Bounds on the spread of a π₁ hole in 1,2,4-oxadiazole

1,2,4-Oxadiazole, C₂H₂N₂O, is the planar ring O–N–CH–N–CH, numbered 1 to 5 in that order. The ring atoms lie on a circle in the yz plane, with z pointing from its centre to O1 and numbers increasing from +z towards +y, and outside bonds are radial. It has O1–N2 = 1.37, N2–C3 = 1.31, C3–N4 = 1.37, N4–C5 = 1.29, C5–O1 = 1.34 and C–H = 1.09 Å. Ĥ is the Coulomb Hamiltonian of 6 π electrons (30 more are frozen) in 5 orbitals: π₁² π₂² π₃² of Hartree–Fock (RHF) in cc-pVDZ, and the 2 virtual π combinations closest to the STO-3G space. Its rounded integrals define a finite-basis problem, not the continuum one. Energies are in eV, with totals counted from E(RHF) = −260.609 Eh. The Fock levels are π₁ −18.75 (51% on O1), π₂ −12.84 (39% on N4), π₃ −11.10 (44% on N2), π₄ 5.25 (35% on C5) and π₅ 8.24. Percentages are uncertified weights of orbitals on atoms and, below, of vectors in excitations i → a of the RHF determinant (only the largest are listed).

ψ is the lowest of 50 ¹A′ states (in Cs). An electron is suddenly removed from π₁. Bound the probability F(t) that the ion is left less than t above ψ, from k Lanczos steps on the normalized hole state. Their diagonal and off-diagonal elements a_k and b_k are fixed by its first 2k energy moments (ψ comes from an untimed, verified diagonalization). Bounds are rounded outwards. Widths are taken from the printed bounds; other table entries, intermediate steps and diagnostics use unrounded values.

The π₁ spin orbital has occupation 0.9918, and its hole spreads over 75 ²A″ states with mean a₁ = 18.910, against Koopmans' 18.75. The variance, b₁² = 4.146², is 31% π₁ π₂ → π₄, 26% π₂² → π₄ and 13% π₃² → π₄. By Cantelli, F(11) ≤ 4.146²/(4.146² + 7.910²) ≈ 0.216 and F(35) ≥ 16.090²/(4.146² + 16.090²) ≈ 0.937.

With a₂ = 30.444 and b₂ = 9.100, the orthonormal polynomials at t = 23 are p₁ = 4.090/4.146 = 0.9865 and p₂ = (−7.444×0.9865 − 4.146)/9.100 = −1.2626. So a line at 23 can hold at most 1/(1 + 0.9865² + 1.2626²) ≈ 0.281. It does so when the Lanczos matrix is extended to 3×3 with the diagonal element 23 − 9.100×0.9865/(−1.2626) ≈ 30.1, which gives the rounded weights 0.6992 at 16.7, 0.2803 at 23 and 0.0205 at 39.8. By the Chebyshev–Markov–Stieltjes inequalities, its weight below t, without and with that line, encloses the true one: F(23) is in [0.699, 0.980]. No gap is needed.

The chain goes on with (a, b) = (33.6, 11.4), (46.8, 14.8), …, and 32 steps take 4 ms. The table bounds F(t), and its last row the most that any cell of a fine partition of the energy axis can hold:
t | k = 1 | k = 2 | k = 4 | k = 8 | k = 16 | k = 32
11 | [0, 0.216] | [0, 0.057] | [0, 0.006] | [0, 0.001] | [0, 0.001] | [0, 0.001]
15 | [0, 0.530] | [0, 0.313] | [0, 0.150] | [0, 0.090] | [0.003, 0.005] | [0.003, 0.004]
17 | [0, 0.826] | [0, 0.793] | [0.007, 0.761] | [0.068, 0.703] | [0.562, 0.603] | [0.596, 0.597]
19 | [0, 1] | [0.147, 0.958] | [0.409, 0.873] | [0.517, 0.797] | [0.594, 0.652] | [0.596, 0.597]
21 | [0.202, 1] | [0.518, 0.971] | [0.595, 0.946] | [0.632, 0.921] | [0.733, 0.845] | [0.787, 0.790]
23 | [0.493, 1] | [0.699, 0.980] | [0.714, 0.975] | [0.778, 0.960] | [0.860, 0.939] | [0.928, 0.930]
27 | [0.791, 1] | [0.834, 0.995] | [0.894, 0.984] | [0.921, 0.977] | [0.936, 0.971] | [0.956, 0.968]
35 | [0.937, 1] | [0.945, 1] | [0.962, 0.999] | [0.973, 0.991] | [0.979, 0.986] | [0.981, 0.984]
any one line | ≤ 1 | ≤ 0.94 | ≤ 0.76 | ≤ 0.66 | ≤ 0.60 | ≤ 0.60

Diagonalization (uncertified) finds the main lines 0.59 at 16.49 (56% π₁ hole), 0.16 at 19.70 (25% π₃² → π₄), 0.14 at 22.22 (28% π₂ π₃ → π₅) and 0.031 at 26.51 (25% π₂ π₃ → π₅). By k = 32, at least 40% of the π₁ hole is provably outside its strongest line.

For each hole, the same bounds on F at a window's two ends bound the weight in it:
hole | occupation | a₁ | b₁ | k | heaviest Ritz line | window | weight in it
π₁ | 0.992 | 18.91 | 4.15 | 32 | 0.593 at 16.49 | 14 to 18 | [0.592, 0.593]
π₂ | 0.980 | 13.29 | 3.90 | 32 | 0.924 at 12.36 | 10 to 14 | [0.934, 0.935]
π₃ | 0.960 | 11.98 | 3.06 | 32 | 0.921 at 11.20 | 9 to 13 | [0.931, 0.932]